Do 3pπ and 4fσ cross in LiH³⁺?

An electron in ℝ³ has H = −½Δ − 3/r_A − 1/r_B in atomic units, with A and B fixed R apart. In ξ = (r_A+r_B)/R and η = (r_B−r_A)/R, the level 3pπ has axial angular momentum m = 1, one node in ξ and no node in η, and 4fσ has m = 0, no node in ξ and 3 nodes in η (the names are those of the united atom). Are their energies E(R) ever equal?

Bounds are rounded outwards (lower ones down, upper ones up). The column "apart by at least" and the percentage come from the printed bounds.

3pπ starts from charge 4's 3p as −8/9 + (16/135)R². At large R, 3pπ becomes A's n = 3 parabolic state with n₁ = 1, n₂ = 0, at −1/2. There it is about −1/2 − 1/R + 3/(2R²).
4fσ starts from charge 4's 4f as −1/2 − 0.004762R². 1sσ, 2pσ, 3dσ and 4fσ never cross, so at large R they end at −9/2 (n = 1 on A), −9/8 (n = 2 on A), −1/2 (n = 1 on B) and −1/2 (n = 3 on A) (in a tie B's state is lower, as it feels the larger neighbour), 4fσ with parabolic numbers n₁ = 0, n₂ = 2. There it is about −1/2 − 1/R − 3/R².
These series put 3pπ lower at small R and 4fσ lower at large R.

With E = −2p²/R², 2r_Ar_B(H−E) is the sum of X = −∂(ξ²−1)∂ + m²/(ξ²−1) + p²(ξ²−1) − 4Rξ on ξ > 1 and Y = −∂(1−η²)∂ + m²/(1−η²) + p²(1−η²) − 2Rη on |η| < 1. 3pπ pairs X's second eigenvalue α with Y's lowest β, and 4fσ the lowest with the fourth. As α + β grows with p and vanishes at the level, a level is above a trial energy exactly when its α + β > 0 there. On Laguerre and Legendre series, X and Y are diagonal plus a sum of squares. Dropping the squares beyond a cut gives exact floors under α and β, and zeroing the coefficients beyond it gives ceilings.
At R = 4 and p = 2.3, 3pπ has α ≤ −3.0 and β ≤ 2.8, so α + β ≤ −0.2; 4fσ has α ≥ −14.9 and β ≥ 15.2, so α + β ≥ 0.3. So 3pπ < −2(2.3/4)² < 4fσ.
At R = 5 and p = 2.9, 3pπ has α ≥ −2.3 and β ≥ 3.0, so α + β ≥ 0.7; 4fσ has α ≤ −17.3 and β ≤ 17.2, so α + β ≤ −0.1. So 4fσ < −2(2.9/5)² < 3pπ.
Hence they cross between 4 and 5. At 5, cuts at N Laguerre and L Legendre terms give:
N | L | 4fσ | 3pπ | apart by at least | time
3 | 5 | [−0.779, −0.637] | [−0.652, −0.646] | overlap | 10 ms
3 | 7 | [−0.694, −0.681] | [−0.648, −0.647] | 0.033 | 10 ms
3 | 9 | [−0.6827, −0.6825] | [−0.6471, −0.6470] | 0.0354 | 10 ms

Bisecting [4, 5], with cuts that enclose each level to 1/30 of their difference before rounding:
R | 3pπ | 4fσ | lower | N, L (each the larger of the two levels')
4.5 | [−0.65845, −0.65843] | [−0.65915, −0.65914] | 4fσ | 4, 10
4.2 | [−0.667, −0.666] | [−0.642, −0.641] | 3pπ | 3, 8
4.4 | [−0.6611, −0.6609] | [−0.6536, −0.6534] | 3pπ | 3, 9
4.45 | [−0.6597, −0.6596] | [−0.6564, −0.6563] | 3pπ | 3, 9
4.48 | [−0.65894, −0.65892] | [−0.65806, −0.65802] | 3pπ | 4, 9
4.49 | [−0.658679, −0.658677] | [−0.658590, −0.658588] | 3pπ | 4, 10
A crossing lies in [4.49, 4.5], a range of 0.22%. The product RE falls as R grows, by the virial theorem, so the energy there is between 4.5×(−0.65844)/4.49 ≥ −0.6600 and 4.49×(−0.65867)/4.5 ≤ −0.6572, using long cuts for 3pπ's floor at 4.5 and its ceiling at 4.49.

There, uncertified, 3pπ has kinetic energy 0.549, ⟨ξ⟩ = 1.77 and ⟨η⟩ = 0.64 in its eigenfunctions of X and Y, and 4fσ has 0.908, 1.36 and −0.15, so the slopes differ by 0.359/4.49 ≈ 0.080.

Since RE falls, on a stretch [x, y] the difference 3pπ − 4fσ is at least (y × 3pπ's floor at y − x × 4fσ's ceiling at x)/y:
on [11.2, 12], (11.2×0.622 − 12×0.574)/12 ≥ 0.00653;
on [10.31, 11.2], (10.31×0.637 − 11.2×0.578)/11.2 ≥ 0.00838;
on [9.32, 10.31], (9.32×0.656 − 10.31×0.584)/10.31 ≥ 0.00900;
on [8.3, 9.32], (8.3×0.678 − 9.32×0.591)/9.32 ≥ 0.0127;
on [7.3, 8.3], (7.3×0.696 − 8.3×0.6)/8.3 ≥ 0.0121;
on [6.44, 7.3], (6.44×0.705 − 7.3×0.611)/7.3 ≥ 0.0109;
on [5.82, 6.44], (5.82×0.702 − 6.44×0.622)/6.44 ≥ 0.0124;
on [5, 5.11], (5×0.682 − 5.11×0.645)/5.11 ≥ 0.0223.
With 2 more such stretches, not shown, that excludes a crossing from 5 to 12.